Euler–Rayleigh sums for a confined well in four dimensions

(a) A particle in four dimensions is kept in r < 1, with ψ = 0 at r = 1. It has H = p² − λv, with ħ = 1 and v = r². Enclose the coupling λ₁ above which it has a negative level with angular momentum ℓ = 1. Also bound the next such coupling λ₂ with the same symmetry.
(b) As in (a), with v = r³.
(c) As in (a), with v = r⁴.

Bounds are rounded outwards (lower ones down, upper ones up). Gaps and percentages come from the rounded numbers as printed.

(a) Writing ψ = rYf(r), with Y a spherical harmonic, makes f a radial function in 6 dimensions, with ∇²f = f″ + 5f′/r and weight r⁵. The wall sets f(1) = 0. The regular solution of −∇²f = λvf is Σ(−λ)ᵏfₖ, with f₀ = 1, and each rⁿ in vfₖ puts rⁿ⁺²/((n + 2)(n + 6)) into fₖ₊₁. With cₖ = fₖ(1), Σ(−λ)ᵏcₖ is entire of order ½ and equals Π(1 − λ/λⱼ). Newton's identities give sₖ = Σλⱼ⁻ᵏ, and sₖ^(−1/k) < λ₁ < sₖ₋₁/sₖ.

Order 1:
  f₁ = r⁴/32
  c₁ = 1/32
  s₁ = c₁ = 1/32
so λ₁ ≥ 32.

Order 2:
  f₂ = r⁸/3072
  c₂ = 1/3072
  s₂ = c₁s₁ − 2c₂ = 1/1024 − 1/1536 = 1/3072
so λ₁ ≥ 55.4 and λ₁ ≤ 96.

Order 3:
  f₃ = r¹²/589824
  c₃ = 1/589824
  s₃ = c₁s₂ − c₂s₁ + 3c₃ = 1/98304 − 1/98304 + 1/196608 = 1/196608
so λ₁ ≥ 58.14 and λ₁ ≤ 64.

Order 4:
  f₄ = r¹⁶/188743680
  c₄ = 1/188743680
  s₄ = c₁s₃ − c₂s₂ + c₃s₁ − 4c₄ = 1/6291456 − 1/9437184 + 1/18874368 − 1/47185920 = 1/11796480
so λ₁ ≥ 58.6 and λ₁ ≤ 60.

So 58.60 ≤ λ₁ ≤ 60.00, a gap of 2.4% of λ₁ itself. Numerically (uncertified) λ₁ ≈ 58.728. On the same scale the lower bounds 32.00, 55.40, 58.14 and 58.60 miss it by 46%, 5.7%, 1.0% and 0.22%, and the upper bounds 96.00, 64.00 and 60.00 by 63%, 9.0% and 2.2%.

Removing the first term from s₂, which works best, gives λ₂ ≥ (1/3072 − 1/60²)^(−1/2) ≥ 144.7, against about 196.9 (uncertified).

(b) Order 1:
  f₁ = r⁵/45
  c₁ = 1/45
  s₁ = c₁ = 1/45
so λ₁ ≥ 45.

Order 2:
  f₂ = r¹⁰/6300
  c₂ = 1/6300
  s₂ = c₁s₁ − 2c₂ = 1/2025 − 1/3150 = 1/5670
so λ₁ ≥ 75.2 and λ₁ ≤ 126.

Order 3:
  f₃ = r¹⁵/1795500
  c₃ = 1/1795500
  s₃ = c₁s₂ − c₂s₁ + 3c₃ = 1/255150 − 1/283500 + 1/598500 = 1/484785
so λ₁ ≥ 78.55 and λ₁ ≤ 85.5.

Order 4:
  f₄ = r²⁰/861840000
  c₄ = 1/861840000
  s₄ = c₁s₃ − c₂s₂ + c₃s₁ − 4c₄ = 1/21815325 − 1/35721000 + 1/80797500 − 1/215460000 = 5/195465312
so λ₁ ≥ 79.07 and λ₁ ≤ 80.64.

So 79.07 ≤ λ₁ ≤ 80.64, a gap of 2.0% of λ₁ itself. Numerically (uncertified) λ₁ ≈ 79.200. On the same scale the lower bounds 45.00, 75.20, 78.55 and 79.07 miss it by 43%, 5.1%, 0.82% and 0.16%, and the upper bounds 126.00, 85.50 and 80.64 by 59%, 8.0% and 1.8%.

Removing the first term from s₂, which works best, gives λ₂ ≥ (1/5670 − 1/80.64²)^(−1/2) ≥ 210.4, against about 282.7 (uncertified).

(c) Order 1:
  f₁ = r⁶/60
  c₁ = 1/60
  s₁ = c₁ = 1/60
so λ₁ ≥ 60.

Order 2:
  f₂ = r¹²/11520
  c₂ = 1/11520
  s₂ = c₁s₁ − 2c₂ = 1/3600 − 1/5760 = 1/9600
so λ₁ ≥ 97.9 and λ₁ ≤ 160.

Order 3:
  f₃ = r¹⁸/4561920
  c₃ = 1/4561920
  s₃ = c₁s₂ − c₂s₁ + 3c₃ = 1/576000 − 1/691200 + 1/1520640 = 1/1056000
so λ₁ ≥ 101.83 and λ₁ ≤ 110.

Order 4:
  f₄ = r²⁴/3065610240
  c₄ = 1/3065610240
  s₄ = c₁s₃ − c₂s₂ + c₃s₁ − 4c₄ = 1/63360000 − 1/110592000 + 1/273715200 − 1/766402560 = 43/4730880000
so λ₁ ≥ 102.41 and λ₁ ≤ 104.19.

So 102.41 ≤ λ₁ ≤ 104.19, a gap of 1.7% of λ₁ itself. Numerically (uncertified) λ₁ ≈ 102.553. On the same scale the lower bounds 60.00, 97.90, 101.83 and 102.41 miss it by 41%, 4.5%, 0.71% and 0.14%, and the upper bounds 160.00, 110.00 and 104.19 by 56%, 7.3% and 1.6%.

Removing the first term from s₂, which works best, gives λ₂ ≥ (1/9600 − 1/104.19²)^(−1/2) ≥ 288.1, against about 383.8 (uncertified).